Using the spin of an open shell in a 2-RDM bound: 5 electrons in 6 orbitals of the radical cation of cyclopentadienone with its C6–H10 bond stretched to 2.25 Å

C₅H₄O⁺, the radical cation of cyclopentadienone (SMILES O=C1C=CC=C1, with its heavy atoms numbered from the left), with its C6–H10 bond stretched from 1.08 to 2.25 Å. Bond lengths in Å: C3–C4, C5–C6 1.35; C4–C5 1.46. We keep 5 electrons in 6 atom-centred combinations of ROHF/6-31G orbitals of the doublet, and freeze the other 36. They are 1 = sp(C6→H10), 2 = s(H10), 3 = p(C3), 4 = p(C4), 5 = p(C5), 6 = p(C6).

H = Σ h_pq E_pq + ½ Σ (pq|rs)(E_pq E_rs − δ_qr E_ps), where E_pq = a_p†a_q + b_p†b_q, and a and b annihilate up and down electrons. Our bounds are for this finite model, defined by these rounded integrals, with h_pq = h_qp, (pq|rs) = (qp|rs) = (rs|pq) and all others zero. Repulsion integrals under 2 were replaced by their mean field. All energies are in millihartree.
h11 = −1991, h22 = −1400, h33 = −1401, h44 = −1476, h55 = −1621, h66 = −1861, h12 = −75, h13 = 5, h14 = 2, h15 = −27, h16 = −7, h23 = 4, h24 = 1, h25 = −2, h26 = 1, h34 = −147, h35 = −4, h36 = −15, h45 = −116, h46 = −5, h56 = −132
(11|11) = 678, (11|22) = 295, (11|33) = 186, (11|44) = 190, (11|55) = 290, (11|66) = 553, (22|22) = 638, (22|33) = 123, (22|44) = 123, (22|55) = 165, (22|66) = 237, (33|33) = 610, (33|44) = 327, (33|55) = 214, (33|66) = 210, (44|44) = 619, (44|55) = 311, (44|66) = 214, (55|55) = 617, (55|66) = 327, (66|66) = 617
(12|12) = 6, (15|15) = 2, (16|16) = 63, (26|26) = 2, (34|34) = 5, (45|45) = 4, (56|56) = 5
(11|12) = −10, (11|15) = −2, (11|16) = 2, (11|23) = −2, (11|36) = −2, (11|45) = −2, (11|56) = −14, (22|12) = −11, (22|16) = −3, (22|56) = −2, (33|12) = −4, (33|16) = 3, (33|25) = 2, (33|26) = 3, (33|34) = −11, (33|56) = 2, (44|12) = −5, (44|16) = 2, (44|26) = 2, (44|34) = −13, (44|35) = 2, (44|45) = −10, (44|46) = 2, (44|56) = −2, (55|12) = −6, (55|15) = −2, (55|16) = 3, (55|34) = −2, (55|45) = −9, (55|46) = 2, (55|56) = −12, (66|12) = −13, (66|23) = −2, (66|25) = 2, (66|56) = −11
(15|16) = −5, (16|26) = 3, (16|56) = 2

How cheaply can we narrow the window on the energy E of the lowest doublet, and how much comes from its spin alone? The variational 2-RDM (two-electron reduced density matrix) lower bound, or bootstrap, is a semidefinite program. Its unknowns are the one- and two-body moments (expectation values), and it minimizes ⟨H⟩ under conditions that the true state meets. The moments that it finds, the minimizer, need not be those of any state. They can be taken real, and averaged over spin rotations. For an open shell, averaging over rotations makes the program smaller but the bound weaker. We start with the sum rules ⟨N⟩ = 5, ⟨E_pq N⟩ = 5⟨E_pq⟩ and ⟨S²⟩ = ¾, and with ⟨O†O⟩ ≥ 0 for every O that removes two electrons (the P condition), adds two (Q) or moves one (G). Our plan from the start is to take the state with Sz = S in place of the average over rotations. In the first step we compare that with some cheap conditions, and then we set a target for the gap. At each later step we try further conditions, going on to larger ones, up to a limit, if none gains much. We shortlist them by their results, and from that list keep the cheapest that meets the target, or else the cheapest that gains at least three quarters as much as the best.

For orbital 1, say, α1 = a1†a1, β1 = b1†b1, α1′ = 1 − α1, n1 = E11, m1 = 2 − n1, q1 = n1 − 1, S1 is its spin, and s1 projects on single occupation. A configuration lists the number of electrons in each orbital. The upper bound comes from a trial state, here the lowest doublet eigenvector, at −6258.81. Its main configurations, with their weights rounded down, are 111101 14.9%, 111011 14.2%, 110111 11.3%, 111110 10.2%, 110201 5.5%, 201110 4.9%. Numbers are computed in floating point unless they are called proved. Proved bounds are rounded outwards. Unproved energies and gains can be off by 1 in their last digit, as we round them so that they add up. Working uses the printed numbers, an expectation value given without working uses the unrounded moments, and a 0 may be a small number rounded.

Step 1. P, Q and G give −6274.88, which leaves a gap of 16.07. We show a few of the moments, rounded, in units of 10⁻³. We mostly pick ones that differ a lot from the trial state's, or that a test below depends on.
moment | meaning | trial state | minimizer
s3 | p(C3) singly occupied | 633 | 650
s4 | p(C4) singly occupied | 560 | 590
s5 | p(C5) singly occupied | 551 | 604
S4·S5 | spin correlation of p(C4) and p(C5) | −105 | −136
S5·S6 | spin correlation of p(C5) and p(C6) | −204 | −225
E61² | a pair from sp(C6→H10) to p(C6) | −21 | −58
E43n4 | an electron from p(C3) to p(C4), times electrons in p(C4) | 270 | 257
Against the trial state, the minimizer changes the terms of H that move no electrons by −25.2. Among the others, it saves most on moving a pair from sp(C6→H10) to p(C6) (−2.3).

To find the numbered tests, we scan thousands of simple inequalities and equations at the minimizer, and pick a few that it breaks, favouring short ones with a large estimated gain.

(1) An odd number of electrons in p(C3), p(C4), p(C5) and p(C6) leaves a net spin. With Y = q3 + q4 + q5 + q6 + 1 and T = S3 + S4 + S5 + S6, Y + 2Tz is odd, so its square is at least 1, and averaging over rotations gives 3Y² + 4T² ≥ 3.
⟨Y²⟩ = ⟨5 + 2 q3 + 2 q4 + 2 q5 + 2 q6 − s3 − s4 − s5 − s6 + 2 q3q4 + 2 q3q5 + 2 q3q6 + 2 q4q5 + 2 q4q6 + 2 q5q6⟩ = 5000 + 2(−264) + 2(−208) + 2(−226) + 2(−286) − 650 − 590 − 604 − 632 + 2(−152) + 2(48) + 2(16) + 2(−99) + 2(49) + 2(−125) = 30
⟨T²⟩ = ⟨¾ s3 + ¾ s4 + ¾ s5 + ¾ s6 + 2 S3·S4 + 2 S3·S5 + 2 S3·S6 + 2 S4·S5 + 2 S4·S6 + 2 S5·S6⟩ = ¾(650) + ¾(590) + ¾(604) + ¾(632) + 2(−248) + 2(−26) + 2(76) + 2(−136) + 2(−17) + 2(−225) = 705
⟨3Y² + 4T² − 3⟩ = 3(30) + 4(705) − 3000 = −90, which is impossible. The trial state gives 84. Mixing in 90/174 ≈ 52% of the trial state would repair it, so alone it can close at most that much of the gap.

(2) X = −q3 − q4, or 2 less the electrons in p(C3) and p(C4), takes integer values, so X² ≥ X.
⟨X⟩ = ⟨−q3 − q4⟩ = −(−264) − (−208) = 472
⟨X²⟩ = ⟨2 − s3 − s4 + 2 q3q4⟩ = 2000 − 650 − 590 + 2(−152) = 456
⟨½X(X − 1)⟩ = ½(456) − ½(472) = −8, which is impossible. The trial state gives 9.9.

Erdahl's T1 condition is ⟨O†O + OO†⟩ ≥ 0 for any sum O of products of three annihilators. The three-body terms cancel.
(3) This tests the amplitude for moving an electron from p(C3) to p(C4) with the T1 operators u = a3b3a4, v = a3a4b4 and w = a3a5b5, writing (u,v) for ⟨u†v + vu†⟩.
(u,u) = ⟨α3β3α4 + α3′β3′α4′⟩ = ⟨½ − ½ s3 + ½ q3q4⟩ = 500 − ½(650) + ½(−152) = 99
(v,v) = ⟨α3α4β4 + α3′α4′β4′⟩ = ⟨½ − ½ s4 + ½ q3q4⟩ = 500 − ½(590) + ½(−152) = 129
(w,w) = ⟨α3α5β5 + α3′α5′β5′⟩ = ⟨½ − ½ s5 + ½ q3q5⟩ = 500 − ½(604) + ½(48) = 222
(u,v) = ⟨b4†b3 − b4†b3α3 − b4†b3α4⟩ = ⟨−½ E43n4 + ½ E43m3⟩ = −½(257) + ½(498) = 120.5
(u,w) = ⟨−a5†b5†b3a4⟩ = ⟨−½ E53E54⟩ = −½(28) = −14
(v,w) = ⟨a5†b5†b4a4⟩ = ⟨½ E54²⟩ = ½(57) = 28.5
For O = 6u − 5v + w, (O,O) = 36(99) + 25(129) + 222 − 60(120.5) + 12(−14) − 10(28.5) = −672, which is impossible. The trial state gives 176.

T2 is like T1, but for products of a creator followed by two annihilators. T2′ extends T2 by letting each of its two squares add its own single annihilators, on any of the same orbitals, to O. Braces limit O to some orbitals. Three sets in braces give the orbitals for each of O's three factors. Doublet or quartet limits O to that spin. We can ask that a few orbitals have a positive reduced density matrix, with only the electron numbers and spins that the other orbitals can complete. Its higher moments are new unknowns, shared with any other condition on those orbitals.
A condition's cost is its number of Lagrange multipliers: one for an equation or inequality, and r(r + 1)/2 for each spin block with r rows, which makes 2034 for P, Q and G. Its least eigenvalue is that of its matrix at the current minimizer, in the moments' units, with a row for each distinct product of operators. Its gain is the rise in the bound when we add it and solve again. A density matrix has a row for each allowed state. Higher moments are chosen to make the least eigenvalue as large as possible, even where kept conditions share them.
Instead of averaging over rotations, we can take the member |ψ⟩ of the multiplet with Sz = S. Its up and down moments are then separate unknowns, the sum rules say that N↑ − 3, N↓ − 2 and S₊ = Σ a_p†b_p annihilate it, and each block has one change in Sz instead of one spin.
To search for good orbitals for a type of condition, we estimate the gains of many choices, solve with up to three of the most promising, and list the best. Other candidates may just take the orbitals of a numbered test. In all we solve with 15 conditions, and list 8.
condition | cost | least eigenvalue | gain
(1) alone | 1 | – | 0.15
density matrix of {3,4} | 15 | −2.0 | 0.76
(2) for every choice of orbitals | 15 | – | 0.46
density matrix of {3,4,5} | 104 | −0.97 | 3.95
doublet T1 on {1,6}{1,2,5}{2,5,6} | 171 | −24 | 2.92
T2 on {1,2,6} | 423 | −28 | 1.41
T2′ on {1,5,6}†{1,2}{1,2,6} | 573 | −22 | 1.47
P, Q and G for Sz = S | 5772 | – | 8.89
Taking Sz = S gains most in this table, but we put a low cap on the others' cost. Adding all of T1 instead would gain 9.59 at a cost of 2695. As planned, we take Sz = S from now on, and the gap falls to 7.18. We set a target of 1.5.

Step 2. The unit is now 10⁻⁴.
moment | meaning | trial state | minimizer
α2 − β2 | spin density of s(H10) | −883 | −759
α6 − β6 | spin density of p(C6) | 4078 | 3970
S4·S5 | spin correlation of p(C4) and p(C5) | −1050 | −1215
E61² | a pair from sp(C6→H10) to p(C6) | −212 | −453
E43n4 | an electron from p(C3) to p(C4), times electrons in p(C4) | 2703 | 2579

The negative eigenvalues of the whole T1 matrix, over spin orbitals, add up to −2079 in those units, with most weight on products of the orbitals 126 (6%), 156 (6%), 122 (5%) and 456 (5%). Those of T2 add up to −11592, led by 1†56 (2%), 2†56 (2%), 6†56 (2%) and 6†12 (2%).

(4) In a doublet, the spins of s(H10) and p(C3) are correlated equally along every axis, since 3 S2z S3z − S2·S3 has spin 2, which can't couple ½ to ½.
⟨3 S2z S3z − S2·S3⟩ = ⟨½ α2α3 − ½ β2α3 − ½ α2β3 + a2†b3†b2a3 + ½ β2β3⟩ = ½(1949) − ½(2542) − ½(619) + 38 + ½(601) = −267.5, which is impossible.

(5) This tests the amplitude for moving an electron from p(C3) to p(C5) with the T1 operators u = a3b3a4, v = a3a4b4 and w = b3a4a5.
(u,u) = ⟨α3β3α4 + α3′β3′α4′⟩ = ⟨1 − α3 − β3 − α4 + α3β3 + α3α4 + β3α4⟩ = 146
(v,v) = ⟨α3α4β4 + α3′α4′β4′⟩ = ⟨1 − α3 − α4 − β4 + α3α4 + α3β4 + α4β4⟩ = 150
(w,w) = ⟨β3α4α5 + β3′α4′α5′⟩ = ⟨1 − β3 − α4 − α5 + β3α4 + β3α5 + α4α5⟩ = 3062
(u,v) = ⟨b4†b3 − b4†b3α3 − b4†b3α4⟩ = 158
(u,w) = ⟨−a5†a3 + a5†a3β3 + a5†a3α4⟩ = −694
(v,w) = ⟨−a5†b3†b4a3⟩ = −248
For O = 6u − 3v + w, (O,O) = 36(146) + 9(150) + 3062 − 36(158) + 12(−694) − 6(−248) = −2860, which is impossible. The trial state gives 802.

Spin-resolved P, Q and G count only the part of O|ψ⟩ whose spin equals its Sz = M ≥ 0. With O′ = [S₊, O] and O″ = [S₊, O′], its squared norm is ⟨O†O⟩ − ⟨O′†O′⟩/(2M + 2) + ⟨O″†O″⟩/(2(2M + 2)(2M + 3)). The quadrupole sum rules say that all two-body operators of spin 2 have zero expectation in a doublet.
We solve with 13 conditions, and list 10.
condition | cost | least eigenvalue | gain
T2 on {1,2} | 116 | 67 | 0.00
quadrupole sum rules | 120 | – | 0.69
(5) for every choice of orbitals | 120 | – | 0.62
density matrix of {3,4,5} | 218 | – | 1.57
density matrices of all pairs | 390 | – | 0.01
T2 on {3,4,5,6}†{1,2}{1,2} | 440 | −51 | 0.24
T1 on {1,6}{2,5}{1,2,5,6} | 440 | −81 | 1.26
spin-resolved P | 786 | −108 | 0.29
spin-resolved Q | 786 | −53 | 0.18
spin-resolved G | 3294 | −124 | 2.02
We keep the density matrix of {3,4,5}, and the gap falls to 5.61.

Step 3.
moment | meaning | trial state | minimizer
α2 − β2 | spin density of s(H10) | −883 | −759
α5 − β5 | spin density of p(C5) | 1006 | 915
S1·S3 | spin correlation of sp(C6→H10) and p(C3) | 220 | 138
S5·S6 | spin correlation of p(C5) and p(C6) | −2039 | −2177
E61² | a pair from sp(C6→H10) to p(C6) | −212 | −422

The negative eigenvalues of T1 add up to −1795, led by 156 (8%), 126 (6%), 122 (5%) and 112 (5%). Those of T2 add up to −9673, led by 2†56 (3%), 6†12 (2%), 1†12 (2%) and 1†56 (2%).

(6) In a doublet, the spins of sp(C6→H10) and s(H10) are correlated equally along every axis, since S1·S2 − 3 S1z S2z has spin 2, which can't couple ½ to ½.
⟨S1·S2 − 3 S1z S2z⟩ = ⟨−½ α1α2 + ½ β1α2 + ½ α1β2 − a1†b2†b1a2 − ½ β1β2⟩ = −½(170) + ½(3120) + ½(4045) − 3512 − ½(15) = −22, which is impossible.

We solve with 20 conditions, and list 12. From a long list like this one we also drop some at random, but never the best of all.
condition | cost | least eigenvalue | gain
T1 on {1,2,6} | 92 | −66 | 0.61
quadrupole sum rules | 120 | – | 0.41
density matrix of {1,2,6} | 218 | – | 1.09
density matrices of all pairs | 390 | – | 0.00
T2 on {3,4,5,6}†{1,2}{1,2} | 440 | −58 | 0.33
T1 on {1,2,5,6} | 620 | −73 | 1.13
spin-resolved P | 786 | −93 | 0.28
spin-resolved Q | 786 | −73 | 0.05
T2′ on {3,4,5,6}†{1,2}{1,2} | 1076 | −61 | 0.39
T2 on {1,2,5,6}†{1,2,6}{1,2,6} | 2508 | −88 | 0.62
T1 on {1,2,4,5,6} | 2660 | −90 | 2.09
spin-resolved G | 3294 | −117 | 1.01
We keep T1 on {1,2,4,5,6}, and the gap falls to 3.52.

Step 4.
moment | meaning | trial state | minimizer
α2 − β2 | spin density of s(H10) | −883 | −651
α6 − β6 | spin density of p(C6) | 4078 | 3985
S1·S4 | spin correlation of sp(C6→H10) and p(C4) | 11 | −32
S2·S4 | spin correlation of s(H10) and p(C4) | −20 | 36
E54 | an electron from p(C4) to p(C5) | 4931 | 4952
Against the trial state, the minimizer changes the terms of H that move no electrons by −5.7. Among the others, it saves most on moving an electron from p(C4) to p(C5) (−0.5), then a pair from sp(C6→H10) to p(C6) (−0.4), then an electron from sp(C6→H10) to p(C5) (−0.2).

The negative eigenvalues of T1 add up to −1260, led by 345 (6%), 156 (5%), 346 (5%) and 356 (5%). Those of T2 add up to −6637, led by 6†34 (2%), 6†56 (2%), 6†35 (2%) and 3†56 (2%).

(7) In a doublet, the spins of p(C3) and p(C6) are correlated equally along every axis, since S3·S6 − 3 S3z S6z has spin 2, which can't couple ½ to ½.
⟨S3·S6 − 3 S3z S6z⟩ = ⟨−½ α3α6 + ½ β3α6 + ½ α3β6 − a3†b6†b3a6 − ½ β3β6⟩ = −½(2828) + ½(951) + ½(877) − (−482) − ½(92) = −64, which is impossible.

We solve with 15 conditions, and list 11.
condition | cost | least eigenvalue | gain
quadrupole sum rules | 120 | – | 0.38
density matrix of {3,4,6} | 218 | – | 0.20
T1 on {1,2,5,6} | 620 | 0.56 | 0.00
spin-resolved P | 786 | −38 | 0.22
spin-resolved Q | 786 | −19 | 0.04
T2 on {3,4,6} | 1422 | −21 | 0.03
T1 on {3,4}{1,3,5,6}{1,4,5,6} | 1812 | −45 | 0.66
T1 on {1,3,4,5,6} | 2660 | −51 | 0.83
spin-resolved G | 3294 | −62 | 0.86
T2′ on {1,2,3,5,6}†{1,2,6}{1,2,6} | 5210 | −47 | 0.75
T1 on {1,3,6}{1,4,5,6}{2,3,4,5,6} | 6386 | −72 | 1.20
The last addition has cut the gain of T1 on {1,2,5,6} from 1.13 to 0.00. We keep T1 on {1,3,6}{1,4,5,6}{2,3,4,5,6}, and the gap falls to 2.32.

Step 5.
moment | meaning | trial state | minimizer
α2 − β2 | spin density of s(H10) | −883 | −772
α6 − β6 | spin density of p(C6) | 4078 | 4028
S1·S4 | spin correlation of sp(C6→H10) and p(C4) | 11 | −32
S2·S4 | spin correlation of s(H10) and p(C4) | −20 | 21
E61² | a pair from sp(C6→H10) to p(C6) | −212 | −249

The negative eigenvalues of T1 add up to −163, led by 226 (7%), 455 (5%), 115 (5%) and 445 (5%). Those of T2 add up to −2359, led by 2†12 (2%), 1†22 (2%), 6†56 (2%) and 2†11 (2%).

A triangle inequality says that the probabilities of an occupation pattern on three spin orbitals and of its opposite have a nonnegative sum.
We solve with 14 conditions, and list 12.
condition | cost | least eigenvalue | gain
quadrupole sum rules | 120 | – | 0.23
density matrix of {3,4,6} | 218 | – | 0.04
density matrices of all pairs | 390 | – | 0.00
spin-resolved Q | 786 | −1.7 | 0.00
spin-resolved P | 786 | −16 | 0.10
all triangle inequalities | 880 | 13 | 0.00
T2 on {3,4,6} | 1422 | −5.9 | 0.00
spin-resolved G | 3294 | −21 | 0.36
T2 on {1,2,3,4,5,6}†{1,2}{1,2,6} | 4764 | −30 | 0.28
all of T1 | 8610 | −25 | 0.57
T2 on {1,2,3,5,6}†{1,2,5,6}{1,2,5,6} | 13140 | −26 | 0.37
T2′ on {1,2,3,5,6}†{1,2,5,6}{1,2,5,6} | 15450 | −40 | 0.84
We keep T2′ on {1,2,3,5,6}†{1,2,5,6}{1,2,5,6}, and the gap falls to 1.48.

That meets the target. All three spin-resolved conditions and the quadrupole sum rules, in place of our additions, would leave 4.49. Leaving out each addition in turn would lose 0.12, 0.05, 0.50 and 0.84. For comparison, P, Q and G for Sz = S would leave 1.80 with all of T1 at a cost of 8610, or 0.21 with all of T2′ at a cost of 109632.

For the conditions that we kept, the Lagrange multipliers write H as a constant plus terms with nonnegative expectation values (a sum-of-squares certificate, too long to print). Rounding them and the trial state, checking in exact arithmetic and rounding the result outwards proves −6260.30 ≤ E ≤ −6258.80.
Evaluating the certificate in the trial state shows where the remaining gap is, rounded so as to add up: 0.13 in P, 0.01 in Q, 0.50 in G, 0.04 in the density matrix of {3,4,5}, 0.04 in T1 on {1,2,4,5,6}, 0.33 in T1 on {1,3,6}{1,4,5,6}{2,3,4,5,6} and 0.43 in T2′ on {1,2,3,5,6}†{1,2,5,6}{1,2,5,6}.